Critical couplings of the finite-range well 1 + r² in two dimensions, from Birman–Schwinger traces

In the continuum in two dimensions, H = −∇² − g v(r) (ħ = 1, mass ½), with v(r) = 1 + r² for r < 1 and v = 0 beyond. Bound states with |m| = 1 appear at couplings g₁ < g₂ < …. Bound the first two from the sums Tₙ = Σⱼ gⱼ⁻ⁿ, then repeat for |m| = 2 and for |m| = 3.

Bounds are rounded outwards (lower ones down, upper ones up). Percentages come from the printed numbers.

At zero energy the radial function is r f, with f″ + 3f′/r = −g v f and f(0) = 1. It joins 1/r at r = 1 when the Jost function D(g) = f(1) + f′(1)/2 vanishes. In f = Σ(−g)ⁿfₙ, with f₀ = 1, the step from v fₙ to fₙ₊₁ turns r^p into r^(p+2)/((p + 2)(p + 4)). With D = Σ(−g)ⁿdₙ, so that dₙ₊₁ = ∫₀¹ r v fₙ dr/2:

v f₀ = 1 + r²
f₁ = r²/8 + r⁴/24
d₁ = 1/4 + 1/8 = 3/8 = 0.375
v f₁ = r²/8 + r⁴/6 + r⁶/24
f₂ = r⁴/192 + r⁶/288 + r⁸/1920
d₂ = 1/64 + 1/72 + 1/384 = 37/1152 ≈ 0.03211806
v f₂ = r⁴/192 + 5r⁶/576 + 23r⁸/5760 + r¹⁰/1920
f₃ = r⁶/9216 + r⁸/9216 + 23r¹⁰/691200 + r¹²/322560
d₃ = 1/2304 + 5/9216 + 23/115200 + 1/46080 = 23/19200 ≈ 0.001197917
v f₃ = r⁶/9216 + r⁸/4608 + 49r¹⁰/345600 + 11r¹²/302400 + r¹⁴/322560
f₄ = r⁸/737280 + r¹⁰/552960 + 7r¹²/8294400 + 11r¹⁴/67737600 + r¹⁶/92897280
d₄ = 1/147456 + 1/92160 + 49/8294400 + 11/8467200 + 1/10321920 = 81077/3251404800 ≈ 0.00002493599
d₅ ≈ 3.309381×10⁻⁷

Decimals are shown rounded, and later steps use unrounded values. D is the determinant Π(1 − g/gⱼ) of a positive kernel, so T₁ = d₁, T₂ = d₁T₁ − 2d₂, and so on by Newton's identities:

T₂ = 9/64 − 37/576 = 11/144 ≈ 0.076388889
T₃ = 11/384 − 37/3072 + 23/6400 = 517/25600 ≈ 0.020195313
T₄ = 1551/204800 − 407/165888 + 23/51200 − 81077/812851200 = 444569/81285120 ≈ 0.0054692544
T₅ ≈ 0.0014861474

Positivity means Tₙ^(−1/n) < g₁ < Tₙ₋₁/Tₙ. By Bonferroni's inequalities, the first zero of D cut off at order n is a lower bound for odd n and an upper one for even n. A validated node count gives 3.6778829 < g₁ < 3.6778830, and brackets give each printed bound's relative error, from the middle of that interval.

n | Tₙ^(−1/n) | Tₙ₋₁/Tₙ | zero at order n
1 | 2.66 (28%) | none | 2.66 (28%)
2 | 3.618 (1.6%) | 4.91 (34%) | 4.13 (12%)
3 | 3.6721 (0.16%) | 3.79 (3.0%) | 3.654 (0.65%)
4 | 3.67720 (0.019%) | 3.693 (0.41%) | 3.6791 (0.033%)
5 | 3.677795 (0.0024%) | 3.6802 (0.063%) | 3.677842 (0.0011%)

Four traces also define a 2×2 Ritz problem, (T₁ − gT₂)(T₃ − gT₄) = (T₂ − gT₃)², or g² − 51.13605g + 174.8538 = 0. Its roots G₁ ≈ 3.68492 and G₂ ≈ 47.451 give g₁ ≤ 3.6850, 2.1 times closer than T₃/T₄, and g₂ ≤ 47.5. Taking G₂⁻⁴ ≈ 1.97×10⁻⁷ out of T₄ raises that trace's bound from 3.677206 to g₁ ≥ 3.677239, which removes 4.9% of its error. Taking G₁⁻² ≈ 0.073645 out of T₂ gives g₂ ≥ 19.0, which is 15% below the node count's g₂ ≈ 22.481.

For |m| = 2, the divisor is (p + 2)(p + 6) and D = f(1) + f′(1)/4:
v f₀ = 1 + r²
f₁ = r²/12 + r⁴/32
d₁ = 1/8 + 1/16 = 3/16 = 0.1875
v f₁ = r²/12 + 11r⁴/96 + r⁶/32
f₂ = r⁴/384 + 11r⁶/5760 + r⁸/3072
d₂ = 1/192 + 11/2304 + 1/1024 = 101/9216 ≈ 0.01095920
v f₂ = r⁴/384 + 13r⁶/2880 + 103r⁸/46080 + r¹⁰/3072
f₃ = r⁶/23040 + 13r⁸/276480 + 103r¹⁰/6451200 + r¹²/589824
d₃ = 1/9216 + 13/92160 + 103/1843200 + 1/147456 = 1151/3686400 ≈ 0.0003122287
d₄ ≈ 5.270974×10⁻⁶
T₂ = 9/256 − 101/4608 = 61/4608 ≈ 0.01323785
T₃ = 61/24576 − 101/49152 + 1151/1228800 = 419/307200 ≈ 0.001363932
T₄ = 419/1638400 − 6161/42467328 + 1151/19660800 − 2193673/104044953600 ≈ 0.0001481201
Then g² − 96.70618g + 801.1260 = 0, so 9.064 ≤ g₁ ≤ 9.150 and, from T₂, 27.8 ≤ g₂ ≤ 87.6.

For |m| = 3, the divisor is (p + 2)(p + 8) and D = f(1) + f′(1)/6:
v f₀ = 1 + r²
f₁ = r²/16 + r⁴/40
d₁ = 1/12 + 1/24 = 1/8 = 0.125
v f₁ = r²/16 + 7r⁴/80 + r⁶/40
f₂ = r⁴/640 + 7r⁶/5760 + r⁸/4480
d₂ = 1/384 + 7/2880 + 1/1920 = 1/180 ≈ 0.005555556
v f₂ = r⁴/640 + r⁶/360 + 29r⁸/20160 + r¹⁰/4480
f₃ = r⁶/46080 + r⁸/40320 + 29r¹⁰/3225600 + r¹²/967680
d₃ = 1/23040 + 1/17280 + 29/1209600 + 1/322560 = 23/179200 ≈ 0.0001283482
d₄ = 5939/3251404800
T₂ = 1/64 − 1/90 = 13/2880 ≈ 0.004513889
T₃ = 13/23040 − 1/1440 + 69/179200 = 137/537600 ≈ 0.0002548363
T₄ = 137/4300800 − 13/518400 + 23/1433600 − 5939/812851200 = 12611/812851200 ≈ 0.00001551452
Then g² − 155.0338g + 2255.586 = 0, so 15.934 ≤ g₁ ≤ 16.26 and, from T₂, 37.0 ≤ g₂ ≤ 138.8.

In these two cases node counts give g₁ ≈ 9.0752 and 15.981, and g₂ ≈ 35.102 and 49.200, so g₂/g₁ goes from 6.11 to 3.87 and 3.08. Bargmann's 1/T₁ now falls short of g₁ by 41% and 50%, and T₂^(−1/2) by 4.2% and 6.9%. Since 16.26 < 19.0, the first |m| = 3 level binds before the second |m| = 1 level.